Anticommutation bounds for the Kitaev–Ising model on a 13-site fragment of the body-centred cubic lattice

With Pauli matrices X, Y, Z on 13 sites, H is the sum of
ZᵢZⱼ + 2XᵢXⱼ on i–j = 1–2, 3–4, 5–8, 6–9, 7–11
ZᵢZⱼ + 2YᵢYⱼ on i–j = 1–3, 4–6, 7–10, 9–12, 11–13
3ZᵢZⱼ on i–j = 2–4, 5–9, 6–11, 8–12, 10–13
Bound its lowest eigenvalue E₀.

Bounds, including those on the stars' eigenvalues, are rounded outwards (lower ones down, upper ones up). Percentages come from the printed bounds.

The 25 terms alone give E₀ ≥ −10×1 − 10×2 − 5×3 = −45. If strings P anticommute in pairs, (Σ cP)² = Σ c². Split H into such groups, and add up their minima:
  Z₁Z₂ + 2Y₁Y₃ ≥ −√5
  2X₁X₂ + Z₁Z₃ ≥ −√5
  2X₃X₄ + 2Y₄Y₆ + 3Z₂Z₄ ≥ −√17
  2X₅X₈ + 3Z₈Z₁₂ ≥ −√13
  2X₆X₉ + 2Y₉Y₁₂ + 3Z₅Z₉ ≥ −√17
  2X₇X₁₁ + 2Y₁₁Y₁₃ + 3Z₆Z₁₁ ≥ −√17
  2Y₇Y₁₀ + 3Z₁₀Z₁₃ ≥ −√13
  the 8 terms left, one by one, ≥ −8
So E₀ ≥ −2×√5 − 8×1 − 3×√17 − 2×√13 ≥ −32.053.

Halving some terms between two groups does better:
  Z₁Z₂ + Y₁Y₃ ≥ −√2
  X₁X₂ + Z₁Z₃ ≥ −√2
  X₁X₂ + 1.5Z₂Z₄ ≥ −√3.25
  Z₃Z₄ + Y₁Y₃ ≥ −√2
  X₃X₄ + Z₄Z₆ ≥ −√2
  X₃X₄ + Y₄Y₆ + 1.5Z₂Z₄ ≥ −√4.25
  2X₅X₈ + 3Z₈Z₁₂ ≥ −√13
  Z₆Z₉ + Y₄Y₆ ≥ −√2
  2X₆X₉ + 2Y₉Y₁₂ + 3Z₅Z₉ ≥ −√17
  Z₇Z₁₁ + Y₇Y₁₀ ≥ −√2
  2X₇X₁₁ + 2Y₁₁Y₁₃ + 3Z₆Z₁₁ ≥ −√17
  Y₇Y₁₀ + 3Z₁₀Z₁₃ ≥ −√10
  the 4 terms left, one by one, ≥ −4
So E₀ ≥ −6×√2 − √3.25 − √4.25 − 4×1 − √13 − 2×√17 − √10 ≥ −31.364.

Or split H into stars, each with half of each of one site's bonds. Their lowest eigenvalues are at least −2.001 for {1,3,7}, −2.303 for {2,5,8,10,12,13} and −2.95 for {4,6,9,11}, so E₀ ≥ −31.621.

From above, take a stabilizer state with Z₅Z₈ = Z₆Z₉ = Z₇Z₁₁ = Z₁Z₃ = Y₁Y₃ = Z₄Z₆ = Z₇Z₁₀ = Z₉Z₁₂ = Z₁₁Z₁₃ = Z₂Z₄ = Z₅Z₉ = Z₆Z₁₁ = −1. Then Z₈Z₁₂ = Z₅Z₈·Z₉Z₁₂·Z₅Z₉ = −1 and Z₁₀Z₁₃ = Z₇Z₁₁·Z₇Z₁₀·Z₁₁Z₁₃ = −1. The other 11 terms average 0, as each anticommutes with one of these (Z₁Z₂ with Y₁Y₃, X₁X₂ with Z₁Z₃, Z₃Z₄ with Y₁Y₃, X₃X₄ with Z₁Z₃, X₅X₈ with Z₅Z₉, X₆X₉ with Z₄Z₆, X₇X₁₁ with Z₇Z₁₀, Y₄Y₆ with Z₆Z₉, …). So E₀ ≤ −5×3 − 2 − 8×1 = −25.

A Lanczos vector on 8192 states certifies E₀ ≤ −29.14469. Relative to that upper bound, the groups are 7.6% off, the stars 8.5% and the stabilizer state 14%. A moment bound minimizes ⟨H⟩ requiring only ⟨O†O⟩ ≥ 0, for O in the span of 1 and:
  the 39 single Paulis (134 moments after symmetry): no gain over −45
  the 25 terms, knowing only which anticommute (Lovász): E₀ ≥ −30.758, 5.5% off
  the terms, with their true products (281 moments): E₀ ≥ −30.716, 5.4% off
  + all strings on a site or bond (1073 moments, 0.6 s): E₀ ≥ −29.681, 1.8% off
  + products of touching terms (1923 moments, 3 s): E₀ ≥ −29.234, 0.31% off

Uncertified means of each type of term:
term | Lovász | last relaxation | a ground state
ZZ on 1–2, 3–4, 5–8, … | −0.840 | −0.828 | −0.832
XX | −0.495 | −0.410 | −0.401
ZZ on 1–3, 4–6, 7–10, … | −0.880 | −0.873 | −0.876
YY | −0.516 | −0.424 | −0.409
ZZ on 2–4, 5–9, 6–11, … | −0.803 | −0.826 | −0.833